# Bounds from the two-particle reduced Hamiltonian: 6 electrons in 5 orbitals of piperidine

Piperidine (C₅H₁₁N, SMILES C1CCNCC1, with its heavy atoms numbered from the left). Bond lengths in Å: C1–C2 1.53; C1–H8 1.09. We keep 6 electrons in 5 localized RHF/6-31G orbitals, and freeze the other 42. Filled in the mean field: 1 = σ(C1–C2), 2 = σ(C1–H8), 3 = sp(N). Empty: 4 = σ*(C1–C2), 5 = σ*(C1–H8).

H = Σ h_pq E_pq + ½ Σ (pq|rs) (E_pq E_rs − δ_qr E_ps), where E_pq = a†_p↑ a_q↑ + a†_p↓ a_q↓. It is defined by these rounded integrals, in units of 10 millihartree, with h_pq = h_qp and (pq|rs) = (qp|rs) = (rs|pq). Any others are zero.
h11 = −254, h22 = −240, h33 = −180, h44 = −163, h55 = −155, h12 = −13, h14 = −16, h15 = −4, h24 = −6, h25 = −20, h45 = −3
(11|11) = 68, (11|22) = 40, (11|33) = 18, (11|44) = 62, (11|55) = 41, (22|22) = 68, (22|33) = 14, (22|44) = 41, (22|55) = 63, (33|33) = 71, (33|44) = 18, (33|55) = 14, (44|44) = 62, (44|55) = 42, (55|55) = 64
(12|12) = 2, (14|14) = 15, (15|15) = 2, (24|24) = 2, (25|25) = 16, (45|45) = 2
(11|12) = 2, (11|24) = 3, (11|25) = 9, (11|45) = 1, (22|12) = 2, (22|14) = 10, (22|15) = 2, (22|24) = 1, (22|45) = 1, (33|14) = −1, (33|15) = −1, (33|25) = 2, (33|34) = −1, (44|12) = 1, (44|24) = 2, (44|25) = 10, (55|12) = 2, (55|14) = 10, (55|15) = 2, (55|25) = −1, (55|45) = 1
(12|14) = 1, (12|15) = 2, (12|24) = 2, (12|25) = 1, (12|45) = 2, (14|25) = 4, (15|24) = 1, (15|45) = 2, (24|25) = 1, (24|45) = 2, (25|45) = −1

Proved bounds are rounded outwards, and the gaps between them come from the printed numbers. Means, estimates and other approximate numbers below are rounded one at a time, so a list of them can miss its exact total in the last digit, and one that shows as zero may just be small. The bounds and gains that are used to compare choices come from unrounded coefficients, so a proof with rounded ones can differ from them. Choices that are combined are tuned again together, so their gains do not simply add.

The aim is to bound the lowest energy E of 6 electrons from below, with a proof that diagonalizes only a two-particle matrix.

## A trial state

H is small enough to diagonalize numerically, so we use the ground state and its energy to choose a short trial state, allowing up to nine configurations and 36 determinants in all. For an upper bound, mix these configurations, where |↑220↓⟩ means a†_1↑ a†_2↑ a†_2↓ a†_3↑ a†_3↓ a†_5↓ acting on the vacuum, and so on:
φ1 = |22200⟩
φ2 = |20202⟩
φ3 = |02220⟩
φ4 = |↑↑2↓↓⟩ + |↑↓2↑↓⟩ − 2|↑↓2↓↑⟩ − 2|↓↑2↑↓⟩ + |↓↑2↓↑⟩ + |↓↓2↑↑⟩
φ5 = |↑220↓⟩ − |↓220↑⟩
The determinant |22200⟩ has the energy −2·254 − 2·240 − 2·180 + 68 + 68 + 71 + 4·40 + 4·18 + 4·14 − 2·2 = −857. By the Slater–Condon rules, the lower triangle of ⟨φi|H + 857|φj⟩ is
φ1: 0
φ2: 16, 170
φ3: 15, 0, 180
φ4: −24, −12, −12, 2238
φ5: −6, −2, 0, 12, 196
Take ψ = 100 φ1 − 9 φ2 − 8 φ3 + φ4 + 3 φ5. Then ⟨ψ|H + 857|ψ⟩ = −31320 and ⟨ψ|ψ⟩ = 10175, so E ≤ −857 − 31320/10175 ≤ −860.07.

## Putting every pair in the lowest pair state

Each of N particles belongs to N − 1 pairs, so H is the sum over all pairs of M/(N − 1), where M = h(1) + h(2) + (N − 1) v(1, 2) is Coleman's reduced Hamiltonian for two particles, and v is the repulsion. If M's lowest eigenvalue is m, then M − m is a sum of projectors on pair states, each of which contributes the square of an operator that removes a pair. There are N(N − 1)/2 pairs, so E ≥ N m/2.

Write s12 for the singlet pair state of orbitals 1 and 2, t12 for their triplets, and so on. The diagonal of M is 2 h_pp + (N − 1)(pp|pp) for s_pp, and h_pp + h_qq + (N − 1)((pp|qq) ± (pq|pq)) for s_pq and t_pq. All eigenvalues below include the off-diagonal elements too, and were bounded in exact arithmetic.

With N = 6 electrons, the diagonal is
s11 −168, s12 −284, s13 −344, s14 −32, s15 −194, s22 −140, s23 −350, s24 −188, s25 0, s33 −5, s34 −253, s35 −265, s44 −16, s45 −98, s55 10
t12 −304, t13 −344, t14 −182, t15 −214, t23 −350, t24 −208, t25 −160, t34 −253, t35 −265, t45 −118
Its lowest singlet and triplet eigenvalues are at least −365.25 and −365.25, so E ≥ −3·365.25 = −1095.75.

The same can be done with the 4 holes. The completely filled state has the energy −317. Holes repel each other as electrons do, and their one-particle matrix is minus the Fock matrix of that state, h′_pq = −h_pq − Σ_r (2 (pq|rr) − (pr|rq)):
h′11 = −117, h′22 = −124, h′33 = −19, h′44 = −206, h′55 = −209, h′12 = 3, h′14 = −18, h′15 = 1, h′24 = −3, h′25 = −17, h′34 = 1, h′45 = −1

With N = 4 holes, the diagonal is
s11 −30, s12 −115, s13 −82, s14 −92, s15 −197, s22 −44, s23 −101, s24 −201, s25 −96, s33 175, s34 −171, s35 −186, s44 −226, s45 −283, s55 −226
t12 −127, t13 −82, t14 −182, t15 −209, t23 −101, t24 −213, t25 −192, t34 −171, t35 −186, t45 −295
Its lowest singlet and triplet eigenvalues are at least −290.28 and −296.36, so E ≥ −317 − 2·296.36 = −909.72.

Holes do better, so go on with holes. The bound is still about 49.7 below the upper bound.

## Limits on how the pairs can be distributed

From now on let s12 and t12 also stand for the mean numbers of hole pairs in those states, and n1 for the mean number of holes in orbital 1. Counting pairs gives 3 n1 = 2 s11 + Σ_q (s1q + t1q), over q ≠ 1. The bound lets all 6 pairs sit in one state, which fermions can't do. None of these quantities can be negative:
- 3 − Σ s, summed over all singlet states, which is half the excess of the total spin squared over its least value.
- 1 − n_p + s_pp, 2 − n_p − n_q + 2 s_pq and 6 − 3 n_p − 3 n_q + 2 t_pq, from squaring the operators that add a pair of holes (the D condition).
- n_p − 2 s_pp, n_p + s_pq − t_pq and 3 n_p − 3 s_pq − t_pq, from squaring the operators that flip a spin in p, or move a particle from p to q without or with a spin matrix (the G condition).
Subtracting any positive multiples of them from H only lowers it, and changes only the diagonal of M and a constant. Subtracting x s_pq or x t_pq lowers that element by 3x, and subtracting x n_p lowers each element by x for each of its particles in p.

Optimizing all 71 quantities together shows that they could raise the bound to about −875.26 (computed, not proved), and we look for a short proof that comes close to that. We add a few quantities at a time, and stop when the rest would close little of the gap to the upper bound.

## Round 1

The bound so far would be reached by about these numbers of pairs, after sharing out any under 0.1 among the rest:
t45 = 6
They imply n ≈ (0.00, 0.00, 0.00, 2.00, 2.00), against (0.02, 0.02, 0.00, 1.99, 1.98) in ψ. By itself a quantity can help only if it is negative for these numbers, and it can be used most heavily if it is nearly zero in ψ. Each table has a selection of the quantities not yet subtracted. Of those that are clearly negative, it has up to seven that are most negative compared with their effect on M, and any with Σ s. Of those that are clearly positive, it has the one that is smallest in ψ. The last column is what each quantity would add alone, with the best multiples (computed, not proved).

| quantity | for these numbers | in ψ | gain |
| --- | --- | --- | --- |
| 3 − Σ s | 3.00 | 0.00 | 0.0 |
| 1 − n4 + s44 | −1.00 | 0.01 | 28.2 |
| 1 − n5 + s55 | −1.00 | 0.01 | 26.5 |
| 2 − n4 − n5 + 2 s45 | −2.00 | 0.00 | 2.1 |
| n4 + s45 − t45 | −4.00 | 0.02 | 4.1 |
| n5 + s45 − t45 | −4.00 | 0.01 | 4.2 |

Optimizing these together, and leaving out those that add little, leads us to subtract
18.7(1 − n4 + s44) + 14.9(1 − n5 + s55)

This leaves the constant 33.6 to pay, and the diagonal of M becomes
s11 −30, s12 −115, s13 −82, s14 −73.3, s15 −182.1, s22 −44, s23 −101, s24 −182.3, s25 −81.1, s33 175, s34 −152.3, s35 −171.1, s44 −244.7, s45 −249.4, s55 −240.9
t12 −127, t13 −82, t14 −163.3, t15 −194.1, t23 −101, t24 −194.3, t25 −177.1, t34 −152.3, t35 −171.1, t45 −261.4
Its lowest singlet and triplet eigenvalues are at least −263.02 and −263.05, so E ≥ −317 − 2·263.05 − 33.6 = −876.7.

## Where the slack is

As we saw, all the quantities together give about −875.26. They only change the diagonal of M. The full D, Q and G conditions, whose squares also mix different orbitals, would give about −860.27 with the same limit on the spin (both computed, not proved).

The lower bound is at most 16.63 below the upper bound. Evaluating each nonnegative part in ψ shows where that slack lies.

| part | slack |
| --- | --- |
| 18.7(1 − n4 + s44) | 0.12 |
| 14.9(1 − n5 + s55) | 0.12 |
| the pairs above the lowest eigenvalue of M | 16.39 |

## Result

So −876.70 ≤ E ≤ −860.07 is proved for this Hamiltonian. The window is 16.63 wide (about 166 millihartree). Diagonalizing in floating point gives E ≈ −860.18, which isn't part of the proof.

# The same method for 6 electrons in 5 orbitals of piperidine with its C1–H8 bond stretched to 1.75 Å

Piperidine (C₅H₁₁N, SMILES C1CCNCC1, with its heavy atoms numbered from the left), with its C1–H8 bond stretched from 1.09 to 1.75 Å. Bond lengths in Å: C1–C2 1.53. We keep 6 electrons in 5 localized RHF/6-31G orbitals, and freeze the other 42. Filled in the mean field: 1 = σ(C1–C2), 2 = σ(C1–H8), 3 = sp(N). Empty: 4 = σ*(C1–C2), 5 = σ*(C1–H8).

H = Σ h_pq E_pq + ½ Σ (pq|rs) (E_pq E_rs − δ_qr E_ps), where E_pq = a†_p↑ a_q↑ + a†_p↓ a_q↓. It is defined by these rounded integrals, in units of 10 millihartree, with h_pq = h_qp and (pq|rs) = (qp|rs) = (rs|pq). Any others are zero.
h11 = −244, h22 = −184, h33 = −179, h44 = −150, h55 = −163, h12 = −6, h14 = −11, h15 = −2, h23 = 1, h24 = −5, h25 = −24, h35 = 1, h45 = −4
(11|11) = 69, (11|22) = 34, (11|33) = 18, (11|44) = 63, (11|55) = 39, (22|22) = 50, (22|33) = 13, (22|44) = 33, (22|55) = 50, (33|33) = 71, (33|44) = 18, (33|55) = 14, (44|44) = 62, (44|55) = 39, (55|55) = 54
(12|12) = 1, (14|14) = 15, (15|15) = 2, (24|24) = 1, (25|25) = 16, (45|45) = 2
(11|14) = 1, (11|24) = 3, (11|25) = 11, (22|12) = 2, (22|14) = 7, (22|15) = 2, (22|25) = −2, (22|35) = −1, (22|45) = 1, (33|12) = −1, (33|14) = −1, (33|15) = −1, (33|25) = 2, (33|34) = −1, (33|35) = 1, (44|15) = −1, (44|24) = 2, (44|25) = 12, (55|12) = 2, (55|14) = 9, (55|15) = 2, (55|25) = 2, (55|35) = −1
(12|14) = 1, (12|15) = 2, (12|24) = 1, (12|25) = 1, (12|45) = 1, (14|15) = 1, (14|24) = −1, (14|25) = 4, (14|45) = −1, (15|24) = 1, (15|45) = 2, (24|25) = 1, (24|45) = 1, (25|45) = −1

The aim is to bound the lowest energy E of 6 electrons from below, with a proof that diagonalizes only a two-particle matrix.

## A trial state

H is small enough to diagonalize numerically, so we use the ground state and its energy to choose a short trial state, allowing up to nine configurations and 36 determinants in all. For an upper bound, mix these configurations, where |2↑20↓⟩ means a†_1↑ a†_1↓ a†_2↑ a†_3↑ a†_3↓ a†_5↓ acting on the vacuum, and so on:
φ1 = |22200⟩
φ2 = |20202⟩
φ3 = |02220⟩
φ4 = |2↑20↓⟩ − |2↓20↑⟩
φ5 = |↑↑2↓↓⟩ + |↑↓2↑↓⟩ − 2|↑↓2↓↑⟩ − 2|↓↑2↑↓⟩ + |↓↑2↓↑⟩ + |↓↓2↑↑⟩
φ6 = |00222⟩
φ7 = |202↑↓⟩ − |202↓↑⟩
The determinant |22200⟩ has the energy −2·244 − 2·184 − 2·179 + 69 + 50 + 71 + 4·34 + 4·18 + 4·13 − 2·1 = −766. By the Slater–Condon rules, the lower triangle of ⟨φi|H + 766|φj⟩ is
φ1: 0
φ2: 16, 68
φ3: 15, 0, 177
φ4: −4, 4, 0, 96
φ5: −24, −18, −18, −18, 1632
φ6: 0, 15, 16, 0, −24, 249
φ7: 2, −10, 0, −2, −30, −2, 222
Take ψ = 100 φ1 − 22 φ2 − 8 φ3 + 5 φ4 + φ5 + 2 φ6 − 2 φ7. Then ⟨ψ|H + 766|ψ⟩ = −56456 and ⟨ψ|ψ⟩ = 10622, so E ≤ −766 − 56456/10622 ≤ −771.31.

## Putting every pair in the lowest pair state

All eigenvalues below include the off-diagonal elements too, and were bounded in exact arithmetic.

With N = 6 electrons, the diagonal is
s11 −143, s12 −253, s13 −333, s14 −4, s15 −202, s22 −118, s23 −298, s24 −164, s25 −17, s33 −3, s34 −239, s35 −272, s44 10, s45 −108, s55 −56
t12 −263, t13 −333, t14 −154, t15 −222, t23 −298, t24 −174, t25 −177, t34 −239, t35 −272, t45 −128
Its lowest singlet and triplet eigenvalues are at least −340.89 and −340.89, so E ≥ −3·340.89 = −1022.67.

The same can be done with the 4 holes. The completely filled state has the energy −324. Holes repel each other as electrons do, and their one-particle matrix is minus the Fock matrix of that state, h′_pq = −h_pq − Σ_r (2 (pq|rr) − (pr|rq)):
h′11 = −115, h′22 = −108, h′33 = −18, h′44 = −200, h′55 = −155, h′12 = 1, h′14 = −17, h′23 = −1, h′24 = −3, h′25 = −23, h′34 = 1, h′35 = 1, h′45 = 4

With N = 4 holes, the diagonal is
s11 −23, s12 −118, s13 −79, s14 −81, s15 −147, s22 −66, s23 −87, s24 −206, s25 −65, s33 177, s34 −164, s35 −131, s44 −214, s45 −232, s55 −148
t12 −124, t13 −79, t14 −171, t15 −159, t23 −87, t24 −212, t25 −161, t34 −164, t35 −131, t45 −244
Its lowest singlet and triplet eigenvalues are at least −242.87 and −247.51, so E ≥ −324 − 2·247.51 = −819.02.

Holes do better, so go on with holes. The bound is still about 47.7 below the upper bound.

## Limits on how the pairs can be distributed

From now on let s12 and t12 also stand for the mean numbers of hole pairs in those states, and n1 for the mean number of holes in orbital 1. Counting pairs gives 3 n1 = 2 s11 + Σ_q (s1q + t1q), over q ≠ 1. None of these quantities can be negative:
- 3 − Σ s, summed over all singlet states, which is half the excess of the total spin squared over its least value.
- 1 − n_p + s_pp, 2 − n_p − n_q + 2 s_pq and 6 − 3 n_p − 3 n_q + 2 t_pq, from squaring the operators that add a pair of holes (the D condition).
- n_p − 2 s_pp, n_p + s_pq − t_pq and 3 n_p − 3 s_pq − t_pq, from squaring the operators that flip a spin in p, or move a particle from p to q without or with a spin matrix (the G condition).
Subtracting x s_pq or x t_pq lowers that element by 3x, and subtracting x n_p lowers each element by x for each of its particles in p.

Optimizing all 71 quantities together shows that they could raise the bound to about −789.47 (computed, not proved), and we look for a short proof that comes close to that.

## Round 1

The bound so far would be reached by about these numbers of pairs, after sharing out any under 0.1 among the rest:
t24 = 0.44, t45 = 5.56
They imply n ≈ (0.00, 0.15, 0.00, 2.00, 1.85), against (0.01, 0.10, 0.00, 1.99, 1.90) in ψ. The last column is what each quantity would add alone, with the best multiples (computed, not proved).

| quantity | for these numbers | in ψ | gain |
| --- | --- | --- | --- |
| 3 − Σ s | 3.00 | 0.00 | 0.0 |
| 1 − n4 + s44 | −1.00 | 0.01 | 9.1 |
| 1 − n5 + s55 | −0.85 | 0.05 | 15.2 |
| 2 − n2 − n4 + 2 s24 | −0.15 | 0.01 | 0.5 |
| n2 + s24 − t24 | −0.29 | 0.00 | 1.1 |
| 2 − n4 − n5 + 2 s45 | −1.85 | 0.00 | 1.7 |
| n4 + s45 − t45 | −3.56 | 0.10 | 3.1 |
| n5 + s45 − t45 | −3.71 | 0.02 | 3.3 |

Optimizing these together, and leaving out those that add little, leads us to subtract
20.7(1 − n5 + s55) + (n2 + s24 − t24)

This leaves the constant 20.7 to pay, and the diagonal of M becomes
s11 −23, s12 −119, s13 −79, s14 −81, s15 −126.3, s22 −68, s23 −88, s24 −210, s25 −45.3, s33 177, s34 −164, s35 −110.3, s44 −214, s45 −211.3, s55 −168.7
t12 −125, t13 −79, t14 −171, t15 −138.3, t23 −88, t24 −210, t25 −141.3, t34 −164, t35 −110.3, t45 −223.3
Its lowest singlet and triplet eigenvalues are at least −229.35 and −229.35, so E ≥ −324 − 2·229.35 − 20.7 = −803.4.

## Round 2

The bound so far would be reached by about these numbers of pairs, after sharing out any under 0.1 among the rest:
s24 = 0.27, s44 = 2.11, s45 = 1.09, t24 = 0.56, t45 = 1.97
They imply n ≈ (0.00, 0.28, 0.00, 2.70, 1.02).

| quantity | for these numbers | in ψ | gain |
| --- | --- | --- | --- |
| 3 − Σ s | −0.47 | 0.00 | 0.2 |
| n4 − 2 s44 | −1.52 | 0.00 | 0.8 |
| 2 − n1 − n4 + 2 s14 | −0.70 | 0.00 | 2.3 |
| 6 − 3 n1 − 3 n4 + 2 t14 | −2.11 | 0.00 | 2.5 |
| 6 − 3 n2 − 3 n4 + 2 t24 | −1.82 | 0.04 | 1.3 |
| 6 − 3 n2 − 3 n5 + 2 t25 | 2.11 | 0.00 | 0.0 |
| 6 − 3 n3 − 3 n4 + 2 t34 | −2.11 | 0.04 | 2.4 |
| 6 − 3 n4 − 3 n5 + 2 t45 | −1.23 | 0.00 | 0.3 |
| 3 n5 − 3 s45 − t45 | −2.18 | 0.04 | 0.7 |

Optimizing these together with the ones subtracted earlier, and leaving out those that add little, leads us to subtract, in all,
27.4(1 − n5 + s55) + 3.1(6 − 3 n1 − 3 n4 + 2 t14) + 1.1(n2 + s24 − t24) + 1.3(3 n5 − 3 s45 − t45)

This leaves the constant 46 to pay, and the diagonal of M becomes
s11 −4.4, s12 −109.8, s13 −69.7, s14 −62.4, s15 −114.2, s22 −68.2, s23 −88.1, s24 −201.1, s25 −42.6, s33 177, s34 −154.7, s35 −107.5, s44 −195.4, s45 −187.5, s55 −183.2
t12 −115.8, t13 −69.7, t14 −171, t15 −126.2, t23 −88.1, t24 −200.5, t25 −138.6, t34 −154.7, t35 −107.5, t45 −207.3
Its lowest singlet and triplet eigenvalues are at least −215.24 and −215.23, so E ≥ −324 − 2·215.24 − 46 = −800.48.

## Round 3

The bound so far would be reached by about these numbers of pairs, after sharing out any under 0.1 among the rest:
s24 = 0.76, s44 = 0.23, s45 = 0.23, s55 = 0.22, t24 = 1.55, t45 = 3.01
They imply n ≈ (0.00, 0.77, 0.00, 2.00, 1.23).

| quantity | for these numbers | in ψ | gain |
| --- | --- | --- | --- |
| 3 − Σ s | 1.56 | 0.00 | 0.0 |
| 1 − n4 + s44 | −0.77 | 0.01 | 10.3 |
| 3 n2 − 3 s24 − t24 | −1.52 | 0.01 | 6.1 |
| 2 − n4 − n5 + 2 s45 | −0.77 | 0.00 | 5.1 |
| n4 + s45 − t45 | −0.78 | 0.10 | 5.3 |
| n5 + s45 − t45 | −1.55 | 0.02 | 8.9 |

Optimizing these together with the ones subtracted earlier, and leaving out those that add little, leads us to subtract, in all,
28.6(1 − n4 + s44) + 14(6 − 3 n1 − 3 n4 + 2 t14) + 0.4(n5 + s45 − t45)

This leaves the constant 112.6 to pay, and the diagonal of M becomes
s11 61, s12 −76, s13 −37, s14 31.6, s15 −105.4, s22 −66, s23 −87, s24 −135.4, s25 −65.4, s33 177, s34 −93.4, s35 −131.4, s44 −158.6, s45 −163, s55 −148.8
t12 −82, t13 −37, t14 −142.4, t15 −117.4, t23 −87, t24 −141.4, t25 −161.4, t34 −93.4, t35 −131.4, t45 −172.6
Its lowest singlet and triplet eigenvalues are at least −176.49 and −176.47, so E ≥ −324 − 2·176.49 − 112.6 = −789.58.

## Where the slack is

As we saw, all the quantities together give about −789.47. They only change the diagonal of M. The full D, Q and G conditions, whose squares also mix different orbitals, would give about −771.57 with the same limit on the spin (both computed, not proved).

The lower bound is at most 18.27 below the upper bound.

| part | slack |
| --- | --- |
| 28.6(1 − n4 + s44) | 0.18 |
| 14(6 − 3 n1 − 3 n4 + 2 t14) | 0.04 |
| 0.4(n5 + s45 − t45) | 0.01 |
| the pairs above the lowest eigenvalue of M | 18.04 |

## Result

So −789.58 ≤ E ≤ −771.31 is proved for this Hamiltonian. The window is 18.27 wide (about 183 millihartree). Diagonalizing in floating point gives E ≈ −771.47, which isn't part of the proof.

# The same method for 6 electrons in 5 orbitals of piperidine with its C1–H8 bond stretched to 2.50 Å

Piperidine (C₅H₁₁N, SMILES C1CCNCC1, with its heavy atoms numbered from the left), with its C1–H8 bond stretched from 1.09 to 2.50 Å. Bond lengths in Å: C1–C2 1.53. We keep 6 electrons in 5 localized RHF/6-31G orbitals, and freeze the other 42. Filled in the mean field: 1 = σ(C1–C2), 2 = σ(C1–H8), 3 = sp(N). Empty: 4 = σ*(C1–C2), 5 = σ*(C1–H8).

H = Σ h_pq E_pq + ½ Σ (pq|rs) (E_pq E_rs − δ_qr E_ps), where E_pq = a†_p↑ a_q↑ + a†_p↓ a_q↓. It is defined by these rounded integrals, in units of 10 millihartree, with h_pq = h_qp and (pq|rs) = (qp|rs) = (rs|pq). Any others are zero.
h11 = −235, h22 = −150, h33 = −178, h44 = −142, h55 = −156, h12 = −1, h14 = −8, h23 = 3, h24 = −4, h25 = −25, h35 = 1, h45 = −4
(11|11) = 69, (11|22) = 28, (11|33) = 18, (11|44) = 63, (11|55) = 39, (22|22) = 41, (22|33) = 12, (22|44) = 27, (22|55) = 40, (33|33) = 71, (33|44) = 18, (33|55) = 14, (44|44) = 62, (44|55) = 38, (55|55) = 47
(12|12) = 1, (14|14) = 15, (15|15) = 2, (24|24) = 1, (25|25) = 16, (45|45) = 2
(11|12) = −1, (11|14) = 1, (11|15) = −1, (11|23) = −1, (11|24) = 3, (11|25) = 13, (11|35) = −1, (11|45) = −1, (22|12) = 1, (22|14) = 5, (22|15) = 1, (22|25) = −5, (22|35) = −2, (22|45) = 1, (33|12) = −1, (33|14) = −1, (33|15) = −1, (33|25) = 3, (33|35) = 3, (33|45) = −1, (44|12) = −1, (44|15) = −1, (44|23) = −1, (44|24) = 3, (44|25) = 12, (44|35) = −1, (44|45) = −1, (55|12) = 1, (55|14) = 9, (55|15) = 1, (55|25) = 4, (55|35) = −2
(12|14) = 1, (12|15) = 2, (12|24) = 1, (12|45) = 1, (14|24) = −1, (14|25) = 4, (14|35) = −1, (15|24) = 1, (15|45) = 2, (23|25) = −1, (24|25) = 1, (24|45) = 1, (25|45) = −1

The aim is to bound the lowest energy E of 6 electrons from below, with a proof that diagonalizes only a two-particle matrix.

## A trial state

H is small enough to diagonalize numerically, so we use the ground state and its energy to choose a short trial state, allowing up to nine configurations and 36 determinants in all. For an upper bound, mix these configurations, where |2↑20↓⟩ means a†_1↑ a†_1↓ a†_2↑ a†_3↑ a†_3↓ a†_5↓ acting on the vacuum, and so on:
φ1 = |22200⟩
φ2 = |20202⟩
φ3 = |02220⟩
φ4 = |2↑20↓⟩ − |2↓20↑⟩
φ5 = |202↑↓⟩ − |202↓↑⟩
φ6 = |↑↑2↓↓⟩ + |↑↓2↑↓⟩ − 2|↑↓2↓↑⟩ − 2|↓↑2↑↓⟩ + |↓↑2↓↑⟩ + |↓↓2↑↑⟩
φ7 = |00222⟩
φ8 = |22↑0↓⟩ − |22↓0↑⟩
The determinant |22200⟩ has the energy −2·235 − 2·150 − 2·178 + 69 + 41 + 71 + 4·28 + 4·18 + 4·12 − 2·1 = −715. By the Slater–Condon rules, the lower triangle of ⟨φi|H + 715|φj⟩ is
φ1: 0
φ2: 16, 44
φ3: 15, 0, 175
φ4: 0, 18, 0, 68
φ5: 2, −16, 0, 0, 188
φ6: −24, −18, −18, −24, −18, 1440
φ7: 0, 15, 16, 0, 0, −24, 219
φ8: −2, 2, 0, −2, 0, 0, 0, 90
Take ψ = 100 φ1 − 36 φ2 − 8 φ3 + 8 φ4 − 4 φ5 + φ6 + 3 φ7 + 3 φ8. Then ⟨ψ|H + 715|ψ⟩ = −85307 and ⟨ψ|ψ⟩ = 11559, so E ≤ −715 − 85307/11559 ≤ −722.38.

## Putting every pair in the lowest pair state

All eigenvalues below include the off-diagonal elements too, and were bounded in exact arithmetic.

With N = 6 electrons, the diagonal is
s11 −125, s12 −240, s13 −323, s14 13, s15 −186, s22 −95, s23 −268, s24 −152, s25 −26, s33 −1, s34 −230, s35 −264, s44 26, s45 −98, s55 −77
t12 −250, t13 −323, t14 −137, t15 −206, t23 −268, t24 −162, t25 −186, t34 −230, t35 −264, t45 −118
Its lowest singlet and triplet eigenvalues are at least −326.69 and −326.69, so E ≥ −3·326.69 = −980.07.

The same can be done with the 4 holes. The completely filled state has the energy −318. Holes repel each other as electrons do, and their one-particle matrix is minus the Fock matrix of that state, h′_pq = −h_pq − Σ_r (2 (pq|rr) − (pr|rq)):
h′11 = −112, h′22 = −87, h′33 = −17, h′44 = −194, h′55 = −133, h′12 = 2, h′14 = −16, h′15 = 2, h′23 = 1, h′24 = −5, h′25 = −27, h′35 = 5, h′45 = 8

With N = 4 holes, the diagonal is
s11 −17, s12 −112, s13 −75, s14 −72, s15 −122, s22 −51, s23 −68, s24 −197, s25 −52, s33 179, s34 −157, s35 −108, s44 −202, s45 −207, s55 −125
t12 −118, t13 −75, t14 −162, t15 −134, t23 −68, t24 −203, t25 −148, t34 −157, t35 −108, t45 −219
Its lowest singlet and triplet eigenvalues are at least −221.8 and −222.13, so E ≥ −318 − 2·222.13 = −762.26.

Holes do better, so go on with holes. The bound is still about 39.9 below the upper bound.

## Limits on how the pairs can be distributed

From now on let s12 and t12 also stand for the mean numbers of hole pairs in those states, and n1 for the mean number of holes in orbital 1. Counting pairs gives 3 n1 = 2 s11 + Σ_q (s1q + t1q), over q ≠ 1. None of these quantities can be negative:
- 3 − Σ s, summed over all singlet states, which is half the excess of the total spin squared over its least value.
- 1 − n_p + s_pp, 2 − n_p − n_q + 2 s_pq and 6 − 3 n_p − 3 n_q + 2 t_pq, from squaring the operators that add a pair of holes (the D condition).
- n_p − 2 s_pp, n_p + s_pq − t_pq and 3 n_p − 3 s_pq − t_pq, from squaring the operators that flip a spin in p, or move a particle from p to q without or with a spin matrix (the G condition).
Subtracting x s_pq or x t_pq lowers that element by 3x, and subtracting x n_p lowers each element by x for each of its particles in p.

Optimizing all 71 quantities together shows that they could raise the bound to about −741.70 (computed, not proved), and we look for a short proof that comes close to that.

## Round 1

The bound so far would be reached by about these numbers of pairs, after sharing out any under 0.1 among the rest:
t24 = 0.62, t45 = 5.38
They imply n ≈ (0.00, 0.21, 0.00, 2.00, 1.79), against (0.01, 0.24, 0.00, 1.98, 1.76) in ψ. The last column is what each quantity would add alone, with the best multiples (computed, not proved).

| quantity | for these numbers | in ψ | gain |
| --- | --- | --- | --- |
| 3 − Σ s | 3.00 | 0.00 | 0.0 |
| 1 − n4 + s44 | −1.00 | 0.01 | 0.4 |
| 1 − n5 + s55 | −0.79 | 0.11 | 0.8 |
| 2 − n2 − n4 + 2 s24 | −0.21 | 0.01 | 0.2 |
| n2 + s24 − t24 | −0.41 | 0.00 | 0.2 |
| 2 − n4 − n5 + 2 s45 | −1.79 | 0.01 | 0.2 |
| n4 + s45 − t45 | −3.38 | 0.24 | 0.2 |
| n5 + s45 − t45 | −3.59 | 0.02 | 0.3 |

Optimizing these together, and leaving out those that add little, leads us to subtract
1.5(3 − Σ s) + 11.9(1 − n5 + s55) + 1.6(2 − n2 − n4 + 2 s24)

This leaves the constant 19.6 to pay, and the diagonal of M becomes
s11 −12.5, s12 −105.9, s13 −70.5, s14 −65.9, s15 −105.6, s22 −43.3, s23 −61.9, s24 −198.9, s25 −34, s33 183.5, s34 −150.9, s35 −91.6, s44 −194.3, s45 −189, s55 −132.4
t12 −116.4, t13 −75, t14 −160.4, t15 −122.1, t23 −66.4, t24 −199.8, t25 −134.5, t34 −155.4, t35 −96.1, t45 −205.5
Its lowest singlet and triplet eigenvalues are at least −210.68 and −210.69, so E ≥ −318 − 2·210.69 − 19.6 = −758.98.

## Round 2

The bound so far would be reached by about these numbers of pairs, after sharing out any under 0.1 among the rest:
s24 = 0.47, s44 = 1.48, s45 = 1, t24 = 0.96, t45 = 2.09
They imply n ≈ (0.00, 0.48, 0.00, 2.49, 1.03).

| quantity | for these numbers | in ψ | gain |
| --- | --- | --- | --- |
| 2 − n1 − n4 + 2 s14 | −0.49 | 0.00 | 3.6 |
| 6 − 3 n1 − 3 n4 + 2 t14 | −1.48 | 0.01 | 3.6 |
| 6 − 3 n2 − 3 n4 + 2 t24 | −0.99 | 0.04 | 0.7 |
| 3 n2 − 3 s24 − t24 | −0.94 | 0.02 | 8.2 |
| 6 − 3 n2 − 3 n5 + 2 t25 | 1.48 | 0.01 | 0.0 |
| 2 − n3 − n4 + 2 s34 | −0.49 | 0.02 | 2.6 |
| 6 − 3 n3 − 3 n4 + 2 t34 | −1.48 | 0.05 | 3.2 |
| 3 n5 − 3 s45 − t45 | −2.00 | 0.03 | 1.9 |

Optimizing these together with the ones subtracted earlier, and leaving out those that add little, leads us to subtract, in all,
17.8(1 − n5 + s55) + 13.2(2 − n2 − n4 + 2 s24) + 12.3(3 n2 − 3 s24 − t24) + 2.1(3 n5 − 3 s45 − t45)

This leaves the constant 44.2 to pay, and the diagonal of M becomes
s11 −17, s12 −135.7, s13 −75, s14 −58.8, s15 −110.5, s22 −98.4, s23 −91.7, s24 −176, s25 −64.2, s33 179, s34 −143.8, s35 −96.5, s44 −175.6, s45 −163.4, s55 −155.4
t12 −141.7, t13 −75, t14 −148.8, t15 −122.5, t23 −91.7, t24 −176.6, t25 −160.2, t34 −143.8, t35 −96.5, t45 −188
Its lowest singlet and triplet eigenvalues are at least −192.88 and −192.89, so E ≥ −318 − 2·192.89 − 44.2 = −747.98.

## Round 3

This round allows every quantity subtracted earlier, including any since left out. With those, the best bound would be reached by about these numbers of pairs, after sharing out any under 0.1 among the rest:
s22 = 0.14, s24 = 0.28, s44 = 0.94, s45 = 0.39, s55 = 0.36, t12 = 0.15, t24 = 0.73, t45 = 3.01
They imply n ≈ (0.05, 0.48, 0.00, 2.10, 1.37).

| quantity | for these numbers | in ψ | gain |
| --- | --- | --- | --- |
| n1 − 2 s11 | 0.05 | 0.00 | 0.0 |
| 1 − n4 + s44 | −0.16 | 0.01 | 0.1 |
| 6 − 3 n1 − 3 n4 + 2 t14 | −0.44 | 0.01 | 0.2 |
| 6 − 3 n2 − 3 n4 + 2 t24 | −0.27 | 0.04 | 0.0 |
| 6 − 3 n3 − 3 n4 + 2 t34 | −0.29 | 0.05 | 0.0 |
| 2 − n4 − n5 + 2 s45 | −0.69 | 0.01 | 2.4 |
| n4 + s45 − t45 | −0.52 | 0.24 | 1.5 |
| n5 + s45 − t45 | −1.25 | 0.02 | 5.2 |

Optimizing these together with the ones subtracted earlier, and leaving out those that add little, leads us to subtract, in all,
21.3(1 − n4 + s44) + 12.3(6 − 3 n1 − 3 n4 + 2 t14) + 1.5(3 n5 − 3 s45 − t45)

This leaves the constant 95.1 to pay, and the diagonal of M becomes
s11 56.8, s12 −75.1, s13 −38.1, s14 23.1, s15 −89.6, s22 −51, s23 −68, s24 −138.8, s25 −56.5, s33 179, s34 −98.8, s35 −112.5, s44 −149.5, s45 −139.8, s55 −134
t12 −81.1, t13 −38.1, t14 −140.7, t15 −101.6, t23 −68, t24 −144.8, t25 −152.5, t34 −98.8, t35 −112.5, t45 −160.8
Its lowest singlet and triplet eigenvalues are at least −164.38 and −164.39, so E ≥ −318 − 2·164.39 − 95.1 = −741.88.

## Where the slack is

As we saw, all the quantities together give about −741.70. They only change the diagonal of M. The full D, Q and G conditions, whose squares also mix different orbitals, would give about −722.70 with the same limit on the spin (both computed, not proved).

The lower bound is at most 19.50 below the upper bound.

| part | slack |
| --- | --- |
| 21.3(1 − n4 + s44) | 0.13 |
| 12.3(6 − 3 n1 − 3 n4 + 2 t14) | 0.11 |
| 1.5(3 n5 − 3 s45 − t45) | 0.05 |
| the pairs above the lowest eigenvalue of M | 19.21 |

## Result

So −741.88 ≤ E ≤ −722.38 is proved for this Hamiltonian. The window is 19.50 wide (about 195 millihartree). Diagonalizing in floating point gives E ≈ −722.56, which isn't part of the proof.